Ising model on the fcc lattice, with J₁, W₁, W₂ and h

The infinite fcc lattice consists of the integer points (x, y, z) with x + y + z even, with metric R² = x² + y² + z². Each site has a spin σ = ±1, and H = Σ J σᵢσⱼ + Σ W σᵢσⱼσₖ − Σ h σᵢ, counting each pair once, with couplings labelled by symmetry class. W₁ acts on every image of the equilateral triangle (0,0,0), (1,1,0), (1,0,1) (8 per site). W₂ acts on every image of the right triangle (0,0,0), (2,0,0), (1,1,0) (12 per site).

class | R² | example | pairs per site
1 | 2 | (0,0,0) to (1,1,0) | 6

Bound the ground-state energy per site, E₀, for (J₁, W₁, W₂, h) = (3, 1, −1, 5), (4, −1, 1, 28), (6, −2, 1, 56), (4, 2, 1, 44) and (10, 2, 5, 1).

With spatial averages M = ⟨σ⟩, C = ⟨σᵢσⱼ⟩ and T = ⟨σᵢσⱼσₖ⟩, the energy per site is E = 6J₁C₁ + 8W₁T₁ + 12W₂T₂ − hM. An inequality that holds in every state of a small cluster can be averaged over all the cluster's symmetry images. That makes it a linear constraint on these moments in any configuration, periodic or not. Below, a, b, c, … are the values on a cluster's sites, in order, and brackets give the classes of their pairs. Each step adds a constraint that the last optimum violates, and minimizes E again. The steps were picked from a wider search, with the final certificate known.

For (3, 1, −1, 5), E = −5M + 18C₁ + 8T₁ − 12T₂. Term by term, E ≥ −43 at the moments (M, C₁, T₁, T₂) = (1, −1, −1, 1).
On the pair a (0,0,0), b (1,1,0) [in class 1], L₁ = ⟨(1−a)(1−b)⟩ = 1 − 2M + C₁ ≥ 0. It was −2 at the last optimum; now linear programming gives E ≥ −38 at (0, −1, −1, 1).
On the equilateral triangle a (0,0,0), b (1,1,0), c (1,0,1) [all pairs in class 1], ⟨(a+b+c)²⟩ = 3 + 6C₁ ≥ 1, as the sum is odd, so L₂ = 1 + 3C₁ ≥ 0. It was −2; now E ≥ −83/3 at (1/3, −1/3, −1, 1).
On (0,0,0), (2,0,0), (1,1,0), add these lines, whose means follow the arrows:
  −(a + b) → −2M
  ac + bc → 2C₁
  −2abc → −2T₂
Over 2³ states the least sum is −2, so L₃ = 1 − M + C₁ − T₂ ≥ 0. It was −2/3; now E ≥ −73/3 at (−1/3, −1/3, −1, 1).
On (0,0,0), (1,1,0), (1,0,1) [all pairs in class 1; abc in T₁], L₄ = ⟨(1+a)(1+b)(1+c)⟩ = 1 + 3M + 3C₁ + T₁ ≥ 0. It was −2; now E ≥ −20 at (0, 0, −1, 1).
On the regular tetrahedron a (0,0,0), b (1,1,0), c (1,0,1), d (0,1,1), add:
  a + b + c + d → 4M
  2(ab + ac + ad + bc + bd + cd) → 12C₁
  3(abc + abd + acd + bcd) → 12T₁
Over 2⁴ states the least sum is −4, so L₅ = 1 + M + 3C₁ + 3T₁ ≥ 0. It was −2; now E ≥ −15 at (−1/7, −1/7, −1/7, 1).
On the tetrahedron a (0,0,0), b (2,0,0), c (1,1,0), d (1,0,1), add:
  a + b → 2M
  2cd − (ac + ad + bc + bd) → −2C₁
  acd + bcd → 2T₁
  −2(abc + abd) → −4T₂
Over 2⁴ states the least sum is −2, so L₆ = 1 + M − C₁ + T₁ − 2T₂ ≥ 0. It was −8/7; now E ≥ −14 at (0, −1/3, 0, 2/3).
On the sites of L₆, add:
  −(a + b) → −2M
  2cd + ac + ad + bc + bd → 6C₁
  −(acd + bcd) → −2T₁
  −2(abc + abd) → −4T₂
Over 2⁴ states the least sum is −2, so L₇ = 1 − M + 3C₁ − T₁ − 2T₂ ≥ 0. It was −4/3; now E ≥ −25/2 at (1/2, 0, −1/2, 1/2).
The certificate is E + 25/2 = (61/16)L₁ + (43/16)L₅ + (95/32)L₆ + (97/32)L₇, in which no term is negative. From above, a search of periodic cells suggests σ = −1 only at (0,0,0), with periods (2,0,0), (0,2,0), (0,0,2) (4-site cell, L1₂ order). Per cell 12 of 24 pairs are antiparallel, which matches the optimum, so E₀ = −25/2.
Relative to the ordering energy (a uniformly random configuration’s energy minus this one’s), 25/2, the gap went 244%, 204%, 121%, 95%, 60%, 20%, 12%, 0, and dropping one constraint reopens it to 57% (L₅), 14% (L₆) or 12% (L₇). Dropping just L₁ costs nothing. As C₁ = −(1/8)L₁ + (1/8)L₅ − (3/16)L₆ + (3/16)L₇, any configuration within ε of E₀ has −(6/95)ε ≤ C₁ ≤ (6/97)ε.

For (4, −1, 1, 28), E = −28M + 24C₁ − 8T₁ + 12T₂. With L₁ to L₇, E ≥ −112/3 at (1/3, −1/3, 1, −1).
On the sites of L₄, L₈ = ⟨(1−a)(1−b)(1−c)⟩ = 1 − 3M + 3C₁ − T₁ ≥ 0. It was −2; now E ≥ −24 at (1, 1, 1, −1).
On the sites of L₃, add:
  −(a + b) → −2M
  −(ac + bc) → −2C₁
  2abc → 2T₂
Over 2³ states the least sum is −2, so L₉ = 1 − M − C₁ + T₂ ≥ 0. It was −2; now E ≥ −104/5 at (1/5, −1/5, −1/5, −1).
On a (1,−1,0), b (0,0,0), c (2,0,0), d (1,1,0), e (1,0,1), add:
  −4e → −4M
  3(ab + ac + bd + cd) + 2(ae + be + ce + de) → 20C₁
  abe + ace + bde + cde → 4T₁
  6(abc + abd + acd + bcd) + 4(ade + bce) → 32T₂
Over 2⁵ states the least sum is −12, so L₁₀ = 3 − M + 5C₁ + T₁ + 8T₂ ≥ 0. It was −32/5; now E ≥ −16 at (1/5, 1/5, 1, −3/5).
On the sites of L₆, add:
  −(a + b) → −2M
  2cd − (ac + ad + bc + bd) → −2C₁
  −(acd + bcd) → −2T₁
  2(abc + abd) → 4T₂
Over 2⁴ states the least sum is −2, so L₁₁ = 1 − M − C₁ − T₁ + 2T₂ ≥ 0. It was −8/5; now E ≥ −128/9 at (5/9, 1/9, −1/3, −1/3).
On the sites of L₁₀, add:
  −(a + b + c + d) → −4M
  ab + ac + bd + cd → 4C₁
  abe + ace + bde + cde → 4T₁
  2(ade + bce) + abc + abd + acd + bcd → 8T₂
Over 2⁵ states the least sum is −4, so L₁₂ = 1 − M + C₁ + T₁ + 2T₂ ≥ 0. It was −4/9; now E ≥ −40/3 at (1/3, 0, 0, −1/3).
The certificate is E + 40/3 = (23/3)L₈ + (1/3)L₁₀ + (8/3)L₁₁ + 2L₁₂. Take σ = −1 only where 3x + 5y − z ≡ 0, 4 mod 12 (6-site cell). Per cell 18 of 36 pairs are antiparallel, which matches the optimum, so E₀ = −40/3.
Relative to the ordering energy, 40/3, the gap went 180%, 80%, 56%, 20%, 6.7%, 0, and dropping one constraint reopens it to 66% (L₈), 6.7% (L₁₀), 20% (L₁₁) or 6.7% (L₁₂). For general couplings the multipliers are (9J₁ − 12W₁ − 12W₂ + 2h)/12 on L₈, (9J₁ − 12W₁ + 12W₂ − 2h)/12 on L₁₀, (12W₂ + h − 9J₁ − 12W₁)/6 on L₁₁ and (12W₁ + h − 3J₁)/2 on L₁₂. Varying h alone, the proof holds for 24 ≤ h ≤ 30.

For (6, −2, 1, 56), E = −56M + 36C₁ − 16T₁ + 12T₂. With L₁ to L₁₂, E ≥ −128/5 at (3/5, 1/5, −1/5, −1/5).
On the regular octahedron a (1,0,−1), b (1,−1,0), c (0,0,0), d (2,0,0), e (1,1,0), f (1,0,1), add:
  −2(a + b + c + d + e + f) → −12M
  abc + abd + ace + ade + bcf + bdf + cef + def → 8T₁
  abe + abf + acd + acf + adf + aef + bcd + bce + bde + bef + cde + cdf → 12T₂
Over 2⁶ states the least sum is −8, so L₁₃ = 2 − 3M + 2T₁ + 3T₂ ≥ 0. It was −4/5; now E ≥ −76/3 at (2/3, 1/3, 0, 0).
The certificate is E + 76/3 = 8L₁ + (67/6)L₈ + (11/2)L₁₁ + (1/3)L₁₃. Take σ = −1 only where 3x + 5y − z ≡ 0 mod 12 (6-site cell). Per cell 12 of 36 pairs are antiparallel, which matches the optimum, so E₀ = −76/3.
Relative to the ordering energy, 76/3, the gap went 1.1%, 0, and dropping one constraint reopens it to 53% (L₈), 7.4% (L₁₁) or 1.1% (L₁₃). Dropping just L₁ costs nothing. The simpler choice of σ = +1 everywhere has moments (1, 1, 1, 1), so the certificate's nonzero term is L₁₃ = 4, and it lies (1/3)·4 = 4/3 above the lower bound.

For (4, 2, 1, 44), E = −44M + 24C₁ + 16T₁ + 12T₂. With L₁ to L₁₃, E ≥ −536/19 at (11/19, 3/19, −13/19, 7/19).
On (0,0,0), (1,1,0), (1,0,1), add:
  −(a + b + c) → −3M
  −(ab + ac + bc) → −3C₁
  3abc → 3T₁
Over 2³ states the least sum is −3, so L₁₄ = 1 − M − C₁ + T₁ ≥ 0. It was −8/19; now E ≥ −28 at (1/2, 0, −1/2, 1/6).
The certificate is E + 28 = 17L₁ + (5/2)L₅ + 4L₁₃ + (1/2)L₁₄. Take σ = −1 only where 2x + z ≡ 0 mod 4 (4-site cell, D0₂₂ order). Per cell 12 of 24 pairs are antiparallel, which matches the optimum, so E₀ = −28.
Relative to the ordering energy, 28, the gap went 0.75%, 0, and dropping one constraint reopens it to 24% (L₅), 7.1% (L₁₃) or 0.75% (L₁₄). Dropping just L₁ costs nothing. The simpler choice of σ = −1 only where x − z ≡ 0 mod 3 (3-site cell) has moments (1/3, −1/9, −1/3, −1/9), so the certificate's nonzero terms are L₁ = 2/9 and L₁₄ = 4/9, and it lies 17·(2/9) + (1/2)·(4/9) = 4 above the lower bound.

For (10, 2, 5, 1), E = −M + 60C₁ + 16T₁ + 60T₂. With L₁ to L₁₄, E ≥ −30 at (0, −1/3, 0, −1/6).
On the sites of L₁₃, add:
  2(ab + ac + ad + ae + bc + bd + bf + ce + cf + de + df + ef) → 24C₁
  abc + abd + ace + ade + bcf + bdf + cef + def → 8T₁
  2(abe + abf + acd + acf + adf + aef + bcd + bce + bde + bef + cde + cdf) → 24T₂
Over 2⁶ states the least sum is −8, so L₁₅ = 1 + 3C₁ + T₁ + 3T₂ ≥ 0. It was −1/2; now E ≥ −71/3 at (−1/3, −1/3, 1, −1/3).
On the sites of L₅, add:
  −(a + b + c + d) → −4M
  2(ab + ac + ad + bc + bd + cd) → 12C₁
  −3(abc + abd + acd + bcd) → −12T₁
Over 2⁴ states the least sum is −4, so L₁₆ = 1 − M + 3C₁ − 3T₁ ≥ 0. It was −8/3; now E ≥ −43/2 at (−1/2, 0, 1/2, −1/2).
The certificate is E + 43/2 = (5/16)L₄ + (9/8)L₁₁ + (77/4)L₁₅ + (13/16)L₁₆. Take σ = +1 only at (0,0,0), with periods (2,0,0), (0,2,0), (0,0,2) (4-site cell, L1₂ order). Per cell 12 of 24 pairs are antiparallel, which matches the optimum, so E₀ = −43/2.
Relative to the ordering energy, 43/2, the gap went 40%, 10%, 0, and dropping one constraint reopens it to 1.7% (L₄), 40% (L₁₅) or 10% (L₁₆). Dropping just L₁₁ costs nothing. For general couplings the multipliers are (20W₂ − 4J₁ − 24W₁ − 7h)/16 on L₄, (36W₂ − 12J₁ − 24W₁ − 3h)/8 on L₁₁, (4J₁ + 8W₁ + 4W₂ + h)/4 on L₁₅ and (12J₁ − 24W₁ − 12W₂ + h)/16 on L₁₆. Varying h alone, the proof holds for −12 ≤ h ≤ 12/7.

The searches whose results were kept took 0.4 s, with candidate clusters and inequalities already listed.